Ground-state bootstrap of two coupled Kerr oscillators with two-photon driving

Bosonic modes a and b have, with no cut-off on the number of quanta,
  H = a†²a² − 3a†a − 0.25(a†² + a²) + b†²b² − b†b + 0.25(a†b†a + a†ab).
Bound its lowest eigenvalue E₀ on both sides.

Bounds, including derived ones, are rounded outwards (lower ones down, upper ones up). Widths and growth factors come from the printed numbers, and keep two significant digits.

Means are taken in a ground state, averaged over a → −a and complex conjugation, so they are real. The equations of motion are
  [a, H] = 2a†a² + 0.25b†a + 0.25ab − 0.5a† − 3a
  [b, H] = 2b†b² + 0.25a†a − b
Stationarity, ⟨[O, H]⟩ = 0, gives
  O = b: 2⟨b†b²⟩ + 0.25⟨a†a⟩ − ⟨b⟩ = 0
  O = a²: 4⟨a†a³⟩ + 0.5⟨a²b⟩ + 0.5⟨b†a²⟩ − 4⟨a²⟩ − ⟨a†a⟩ − 0.5 = 0
  O = b²: 4⟨b†b³⟩ + 0.5⟨a†ab⟩ = 0
  O = a†ab: 2⟨a†b†ab²⟩ + 0.25⟨a†²a²⟩ + 0.5⟨a²b⟩ − 0.5⟨b†a²⟩ − ⟨a†ab⟩ + 0.25⟨a†a⟩ = 0
No operator lowers the ground energy, so ⟨O†[H, O]⟩ ≥ 0:
  O = a: −2⟨a†²a²⟩ − 0.5⟨a†ab⟩ + 0.5⟨a²⟩ + 3⟨a†a⟩ ≥ 0
  O = a†: 2⟨a†²a²⟩ + 0.5⟨a†ab⟩ − 0.5⟨a²⟩ + ⟨a†a⟩ + 0.5⟨b⟩ − 3 ≥ 0
  O = b: −2⟨b†²b²⟩ − 0.25⟨a†ab⟩ + ⟨b†b⟩ ≥ 0
  O = b†: 2⟨b†²b²⟩ + 0.25⟨a†ab⟩ + 3⟨b†b⟩ − 1 ≥ 0
  O = a†a: ⟨a²⟩ ≥ 0
  O = a†b: 2⟨a†²b†a²b⟩ − 2⟨a†b†²ab²⟩ − 0.25⟨a†²a²b⟩ + 0.5⟨a†b†ab²⟩ − 0.5⟨b†a²b⟩ + 2⟨a†b†ab⟩ − 2⟨b†²b²⟩ − 0.5⟨a†ab⟩ + 0.5⟨b†b²⟩ − 2⟨b†b⟩ ≥ 0

For a short certificate, H equals −6.6 + v†Gv, where the positive pivots of G's Gaussian elimination show that it is a sum of squares:
  v = (a², b†b, a†a, b, b†, 1), G = [0.131, 0, 0, 0, 0, −0.25; 0, 1, 0, −0.286, 0.286, −1.19; 0, 0, 0.869, 0.165, 0.085, −1.9345; 0, −0.286, 0.165, 0.253, 0, 0.151; 0, 0.286, 0.085, 0, 0.127, −0.437; −0.25, −1.19, −1.9345, 0.151, −0.437, 6.473], pivots ≈ 0.13, 1.0, 0.87, 0.14, 0.0061, 0.034
So E₀ ≥ −6.6.

By themselves, squares O†O with O above degree 2 add nothing, since their leading terms can't cancel. They count in the rows that impose both ⟨O†O⟩ ≥ 0 and ⟨O†[H, O]⟩ ≥ 0. The table has the least and greatest ⟨H⟩ that the constraints allow, for all O up to a degree, from exactly checked semidefinite duals. The width between them is relative to 1.73, the best upper bound's gain over the best coherent state, whose energy is about −4.056.

constraints | free moments | lower | upper | width | seconds
squares only | 21 | −5.96 | none | — | 0.03
both, degree 2 | 30 | −5.869 | −1.57 | 2.5 | 0.09
both, degree 3 | 67 | −5.840 | −5.27 | 0.33 | 0.5
both, degree 4 | 124 | −5.7869435 | −5.58 | 0.12 | 5
both, degree 5 | 205 | −5.78694179 | −5.78694178 | 5.8×10⁻⁹ | 58

A trial state with 30 oscillator states a mode gives E₀ ≤ −5.78694178. With constraints left out at degree 4, each bound's distance from the opposite end of the best interval, [−5.78694179, −5.78694178], grows by the factor in brackets:

restriction | lower | upper
O above degree 2 only annihilates | −5.846 (×34000) | −2.08 (×18)
O above degree 2 has at most one creation operator | −5.813 (×15000) | −4.33 (×7.0)
no O above degree 2 mixes modes | −5.7906 (×2100) | −5.39 (×1.9)
⟨O†[H, O]⟩ ≥ 0 only to degree 3, stationarity kept | −5.78708 (×80) | −5.47 (×1.5)
⟨O†O⟩ only to degree 3 | −5.827 (×23000) | −5.49 (×1.4)

With ⟨H⟩ at most the trial state's energy, the constraints bound other means, beside uncertified values.

mean of | certified at degree 4 | an optimum with squares only
a†a | [2.12713, 2.12716] | 2.33
b†b | [1.14355, 1.14356] | 1.18
a†²a² | [2.67736, 2.67742] | 3.37
a†² + a² | [1.97443, 1.97446] | 2.48
a†b†ab | [2.44054, 2.44057] | 2.76

The best coherent state, rounded to a = 1.4 and b = −0.9, gives E₀ ≤ −4.054. On the Fock states |2, 0⟩, |2, 1⟩, |2, 2⟩, |4, 1⟩, |4, 2⟩,
  H = [−4, 0.5, 0, 0, 0; 0.5, −5, 0.5√2, −0.5√3, 0; 0, 0.5√2, −4, 0, −0.5√3; 0, −0.5√3, 0, −1, √2; 0, 0, −0.5√3, √2, 0],
and the vector (−0.3, 1, −0.49, 0.22, −0.13) gives E₀ ≤ −5.68. The ratio ⟨a†²a²⟩/⟨a†a⟩² is in [0.5917, 0.5918], so the number distribution is narrower than Poisson's. The covariance of a†a and b†b is positive, in [0.008004, 0.008091].